Temple and Schur bounds for Fe₄ as a butterfly

All 4 sites are Fe³⁺ (s = 5/2). H = Σ J Sᵢ·Sⱼ over 5 bonds (model values, cm⁻¹):
J = 60 on 1–4
J = 50 on 2–3
J = 40 on 1–3
J = 35 on 2–4
J = 30 on 1–2
Bound E(S), the lowest energy of total spin S, and find the ground state's spin.

Bounds are rounded outwards (lower ones down, upper ones up), and the squared elements w and the terms of Schur's sum are rounded up. Errors and differences come from the printed numbers.

With S(…) summing spins, H is H₀ = 30 S₁·S₂ + 40 S(1,2)·S(3,4) plus V = 20 S₁·S₄ + 10 S₂·S₃ − 5 S₂·S₄. If S(1,2) and S(3,4) have spins a and b, H₀ has Kambe's levels ε = −5 a(a+1) − 20 b(b+1) + 20 S(S+1) − 262.5. Piece by piece,
  20 S₁·S₄ ≥ −20×(5/2)×(5/2 + 1) = −175
  10 S₂·S₃ ≥ −10×(5/2)×(5/2 + 1) = −87.5
  −5 S₂·S₄ ≥ −5×(5/2)×(5/2) = −31.25
So V ≥ −175 − 87.5 − 31.25 = −293.75.

By Weyl, a sector's nth level is at least its nth ε − 293.75; ρ is this bound for n = 2. Its first Kambe state has ⟨H⟩ = η ≥ E, where each bond of V adds J × projection factors × the dot product of the groups it joins. V's squared elements w to other states follow from 6j symbols, and only nonzero ones are listed. Temple gives E ≥ η − Σw/(ρ − η) if η < ρ. The Schur complement gives E ≥ L if L < ρ and Σ w/(ε − 293.75 − L) ≤ η − L.

S = 0, 6 multiplets: (a, b) = (5, 5) at ε = −1012.5, (4, 4) at −762.5, (3, 3) at −562.5, (2, 2) at −412.5, …
  η = −1012.5 + 20×(1/2)×(1/2)×(−30) + 10×(1/2)×(1/2)×(−30) − 5×(1/2)×(1/2)×(−30) = −1200, and ρ = −1056.25.
  To (4, 4) at −762.5: w = (20 + 10 + 5)²×275/144 < 2339.5
  Temple: E ≥ −1200 − 2339.5/143.75 ≥ −1216.28.
  Schur: L = −1214.76 works, as 2339.5/158.51 ≤ 14.7594 ≤ 14.76.

S = 1, 15 multiplets: (a, b) = (5, 5) at ε = −972.5, (4, 5) at −922.5, (5, 4) at −772.5, (4, 4) at −722.5, …
  η = −972.5 + 20×(1/2)×(1/2)×(−29) + 10×(1/2)×(1/2)×(−29) − 5×(1/2)×(1/2)×(−29) = −1153.75, and ρ = −1216.25.
  To (4, 5) at −922.5: w = (20 − 10 + 5)²×3/8 = 84.375
  To (5, 4) at −772.5: w = (20 − 10 − 5)²×3/8 = 9.375
  To (4, 4) at −722.5: w = (20 + 10 + 5)²×11/6 < 2246
  Temple fails, as η ≥ ρ.
  Schur: L = −1217.85 works, as 84.375/1.6 + 9.375/151.6 + 2246/201.6 ≤ 52.735 + 0.062 + 11.141 = 63.938 ≤ 64.1.

S = 2, 21 multiplets: (a, b) = (5, 5) at ε = −892.5, (4, 5) at −842.5, (3, 5) at −802.5, (5, 4) at −692.5, …
  η = −892.5 + 20×(1/2)×(1/2)×(−27) + 10×(1/2)×(1/2)×(−27) − 5×(1/2)×(1/2)×(−27) = −1061.25, and ρ = −1136.25.
  To (4, 5) at −842.5: w = (20 − 10 + 5)²×13/12 = 243.75
  To (5, 4) at −692.5: w = (20 − 10 − 5)²×13/12 < 27.09
  To (4, 4) at −642.5: w = (20 + 10 + 5)²×91/54 < 2065
  Temple fails, as η ≥ ρ.
  Schur: L = −1139.83 works, as 243.75/3.58 + 27.09/153.58 + 2065/203.58 ≤ 68.087 + 0.177 + 10.144 = 78.408 ≤ 78.58.

Diagonalization certifies −1207.6447 ≤ E(0) ≤ −1207.6446. Errors from that upper end, relative to η − E ≈ −1200 + 1207.6446 = 7.6446, with Schur and Ritz keeping the lowest Kambe states exactly:
  Weyl: ≥ −1306.25 (1290%)
  Temple: ≥ −1216.28 (113%)
  1 state: ≥ −1214.76 (93%), ≤ −1200 (100%)
  2 states: ≥ −1207.85 (2.7%), ≤ −1207.31 (4.4%)
  3 states: ≥ −1207.6505 (0.077%), ≤ −1207.632 (0.16%)
  5 states: ≥ −1207.6447 (<0.01%), ≤ −1207.6446 (<0.01%)
Second-order perturbation theory, −1200 − 2339.5/250 ≈ −1209.36, is too low by 22% of η − E.

For other spins Weyl gives E(3) ≥ −1066.25 from (5, 5), E(4) ≥ −906.25 from (5, 5), E(5) ≥ −706.25 from (5, 5), and no less for the rest. That leaves S = 0 and 1 open. With every sector diagonalized, E(0) ≤ −1207.6446 and any other spin has E ≥ −1162.131, so 0 is lowest, by at least 45.5136 cm⁻¹.